Two electrons on a ring with a barrier

Two electrons (ħ = m = 1) move in the continuum on a ring of circumference 6, with −3 ≤ x ≤ 3, in the potential v(x) = 2χ[−0.25, 0.25], where χ is 1 on its interval and 0 elsewhere. They have the softened Coulomb repulsion w(r) = 1/√(r² + 0.0625) along the chord r = (6/π)|sin(πΔx/6)|. E is the lowest singlet without flux. What does a flux Φ of half a quantum do?

Bounds, including those on w and one-electron levels, are rounded outwards (lower ones down, upper ones up). Gaps come from the printed numbers.

The lowest one-electron levels are:
Φ | orbital | free wavenumber | energy to first order in v | certified at least
0 | 1 | 0 | 0 + 0.167 | 0.085
0 | 2, 3 | ±(1/3)π | 0.548 + 0.167 ± 0.159 | 0.555, 0.832
0 | 4, 5 | ±(2/3)π | 2.193 + 0.167 ± 0.138 | 2.219, 2.514
½ | 1, 2 | ±(1/6)π | 0.137 + 0.167 ± 0.165 | 0.138, 0.353
Dropping w gives E ≥ 2 × 0.085 = 0.170, and w ≥ w(6/π) ≥ 0.519 raises that to 0.689.

A preliminary trial state gives E ≤ 1.07. Bazley's inequality w ≥ P[P(w + c)⁻¹P]⁻¹P − c holds for any projection P and shift c > 0. If P keeps the orbital products with energy under the cutoff 1.07 + c, all others stay at or above 1.07, and a finite matrix gives the bound. For the orbitals (1,1) alone, ⟨w⟩ ≈ 1.240 would become 1/0.8288 − 0.3 ≈ 0.907 at c = 0.3. The cutoff 1.37 keeps (1,1), (1,2), (1,3) and (2,2), where 1/(w + 0.3) ≈ [[0.829, 0, −0.120, −0.219], [0, 0.652, 0, 0], [−0.120, 0, 0.727, 0.101], [−0.219, 0, 0.101, 0.845]]. From unrounded entries and orbital energies, H becomes [[1.187, 0, 0.172, 0.321], [0, 1.874, 0, 0], [0.172, 0, 2.040, −0.126], [0.321, 0, −0.126, 2.092]], which gives 1.043. The final trial state's main configurations in the first eight orbitals have these uncertified weights.
orbitals | energy | in that matrix's lowest state | in the final trial state
(1,1) | 2 × 0.085 = 0.170 | 0.8650 | 0.8105
(2,2) | 2 × 0.555 = 1.110 | 0.0951 | 0.1140
(1,3) | 0.085 + 0.832 = 0.917 | 0.0399 | 0.0489
(3,3) | 2 × 0.832 = 1.664 | left out | 0.0251
(2,4) | 0.555 + 2.219 = 2.774 | left out | 0.0005
(4,4) | 2 × 2.219 = 4.438 | left out | 0.0004
(5,5) | 2 × 2.514 = 5.028 | left out | 0.0003
all others | – | under 0.0005 | 0.0003

Rayleigh–Ritz gives upper bounds, and gaps are relative to w's effect, 0.895.
c | cutoff | states | lower | upper | gap | time
0.3 | 1.37 | 4 | 1.043 | 1.120 | 8.6% | 60 ms
3 | 4.07 | 12 | 1.0627 | 1.0694 | 0.75% | 60 ms
10 | 11.07 | 34 | 1.06482 | 1.06545 | 0.070% | 70 ms
30 | 31.07 | 94 | 1.065094 | 1.065183 | 0.0099% | 80 ms
So 1.065094 ≤ E ≤ 1.065183. The trial state has ⟨w⟩ ≈ 0.708 and largest natural occupations 1.704, 0.229, 0.066, 0.001.

The same method encloses the other states.
state | bound without w | main orbitals and weight | lower | upper | minus E
lowest triplet at Φ = 0 | 0.640 | (1,2), 99% | 1.271589 | 1.271620 | [0.206406, 0.206526]
lowest singlet at Φ = ½ | 0.276 | (1,1), 64% | 1.213768 | 1.213839 | [0.148585, 0.148745]
lowest triplet at Φ = ½ | 0.491 | (1,2), 99% | 1.128449 | 1.128499 | [0.063266, 0.063405]
The flux raises the ground state by between 0.063266 and 0.063405. The ground state is a singlet at Φ = 0 and a triplet at Φ = ½.

Other repulsions give:
w | ground state at Φ = 0 | at Φ = ½ | shift
0.1/√(r² + 0.0625) | singlet [0.28925, 0.28928] | singlet [0.40981, 0.40984] | [0.12053, 0.12059]
0.25/√(r² + 0.0625) | singlet [0.44969, 0.44975] | singlet [0.58536, 0.58541] | [0.13561, 0.13572]
0.5/√(r² + 0.0625) | singlet [0.68074, 0.68083] | triplet [0.81443, 0.81448] | [0.13360, 0.13374]
1.5/√(r² + 0.0625) | singlet [1.40266, 1.40274] | triplet [1.43642, 1.43649] | [0.03368, 0.03383]